Anisotropic two-mode Rabi model with a Kerr term and a cross-Kerr term: lowest level of a sector

A doublet (σz = ±1, σ₊ = σ₋† = |↑⟩⟨↓|) couples to untruncated oscillators a and b. In units of a's quantum,
H = a†a + 1.25b†b + 1.5σz + 0.05a†²a² + 0.05a†a b†b + 0.6(abσ₊ + a†b†σ₋) + 0.25(a†b†σ₊ + abσ₋).
Enclose the lowest energy E among the states that H connects to |0,0,↓⟩ (no quanta in a, none in b).

Bounds are rounded outwards (lower ones down, upper ones up). Gaps, misses and percentage errors come from the printed numbers.

abσ₊ annihilates |0,0,↓⟩, and a†b†σ₊ and a†b†σ₋ alternately generate |0,0,↓⟩, |1,1,↑⟩, |2,2,↓⟩, |3,3,↑⟩, |4,4,↓⟩, …. In this chain d(n) = ⟨n|H|n⟩ and β(n) = ⟨n−1|H|n⟩², counting sites from 0.
|2j,2j,↓⟩: d(2j) = 2j + 1.25(2j) − 1.5 + 0.05(2j)(2j−1) + 0.05(2j)² = 0.4j² + 4.4j − 1.5, β(2j) = 0.36(2j)².
|2j+1,2j+1,↑⟩: d(2j+1) = (2j+1) + 1.25(2j+1) + 1.5 + 0.05(2j+1)(2j) + 0.05(2j+1)² = 0.4j² + 4.8j + 3.8, β(2j+1) = 0.0625(2j+1)².
Thus d = −1.5, 3.8, 3.3, 9, 8.9, 15, 15.3, 21.8, … and β = 0, 0.0625, 1.44, 0.5625, 5.76, 1.5625, 12.96, 3.0625, ….

For any weight q > 0, a link can lower the energy by at most qψ(n)² + (β/q)ψ(n−1)², by a completed square. So H ≥ diag R, with R(n) = d(n) − q(n) − β(n+1)/q(n+1) and q(0) = 0. The weights q(2j) = 2j and q(2j+1) = 2.5(2j+1) give
R(2j) = 0.4j² + 4.4j − 1.5 − 2j − 0.025(2j+1) = 0.4j² + 2.35j − 1.525,
R(2j+1) = 0.4j² + 4.8j + 3.8 − 2.5(2j+1) − 0.36(2j+2) = 0.4j² − 0.92j + 0.58.
So R = −1.525, 0.58, 1.225, 0.06, 4.775, … and E ≥ R(0) = −1.525.

Now keep sites 0 to 3 exact. For the tail, q(2j) = 2(2j) and q(2j+1) = 2(2j+1) give
R(2j) = 0.4j² + 4.4j − 1.5 − 2(2j) − 0.03125(2j+1) = 0.4j² + 0.3375j − 1.53125,
R(2j+1) = 0.4j² + 4.8j + 3.8 − 2(2j+1) − 0.18(2j+2) = 0.4j² + 0.44j + 1.44.
Beyond site 3, R(n) ≥ R(4) = 0.74375 ≥ x = −1.5126, so there the pivots of H − x, eliminated inwards by p(n) = d(n) − x − β(n+1)/p(n+1), are at least q(n). From q(4) = 8, rounding down:
p(3): 10.5126 − 5.76/8 → 9.7926
p(2): 4.8126 − 0.5625/9.7926 → 4.7551
p(1): 5.3126 − 1.44/4.7551 → 5.0097
p(0): 0.0126 − 0.0625/5.0097 → 0.0001
All are positive, so E ≥ −1.5126. The state ψ = (100, −5, 1) has Σψ² = 10026 and Σdψ² = −15000 + 95 + 3.3 = −14901.7, and the links subtract 2(500√0.0625 + 5√1.44) ≥ 262, so ⟨H⟩ ≤ (−14901.7 − 262)/10026 ≤ −1.5124.

The coupling lowers the level by S = d(0) − E ≈ 0.0125. Each row is a separate certificate, whose pivots keep more digits than the worked ones.
last site kept | lower (pivots) | upper (chain cut there) | gap/S | time
1 | −1.51262 | −1.51176 | 0.069 | 5 ms
2 | −1.512482 | −1.512466 | 0.0013 | 3 ms
3 | −1.51247595 | −1.51247532 | 5.0e-5 | 3 ms
4 | −1.5124758043 | −1.5124757967 | 6.1e-7 | 3 ms

The bound −1.525 misses by 100% of S, of which 45% is ⟨R⟩ − R(0) and 55% the dropped squares. Uncertified, ⟨a†a⟩ ≈ 0.00280, ⟨b†b⟩ ≈ 0.00280 and ⟨σz⟩ ≈ −0.995.

Second-order perturbation theory about site 0 gives −1.5 − 0.0625/5.3 ≈ −1.511792, which is too high by 5.5% of S. Fourth order adds (0.0625/5.3²)(0.0625/5.3 − 1.44/4.8) ≈ −0.000641, and the sum, −1.512433, is too high by 0.34% of S. Without the odd links (rotating-wave approximation) the lowest level is the unpaired |0,0,↓⟩, at −1.5, which is too high by 100% of S.

With the couplings scaled by λ, new round weights, and the miss and S taken from each row's upper bound:
λ | bound from the least R | E | its miss/S
0.25 | −1.503125 | [−1.500740, −1.500739] | 323%
0.5 | −1.50625 | [−1.50299, −1.50298] | 110%
1.5 | −1.5563 | [−1.5304, −1.5303] | 86%
2 | −1.6250 | [−1.5609, −1.5608] | 106%
3 | −2.050 | [−1.742, −1.741] | 128%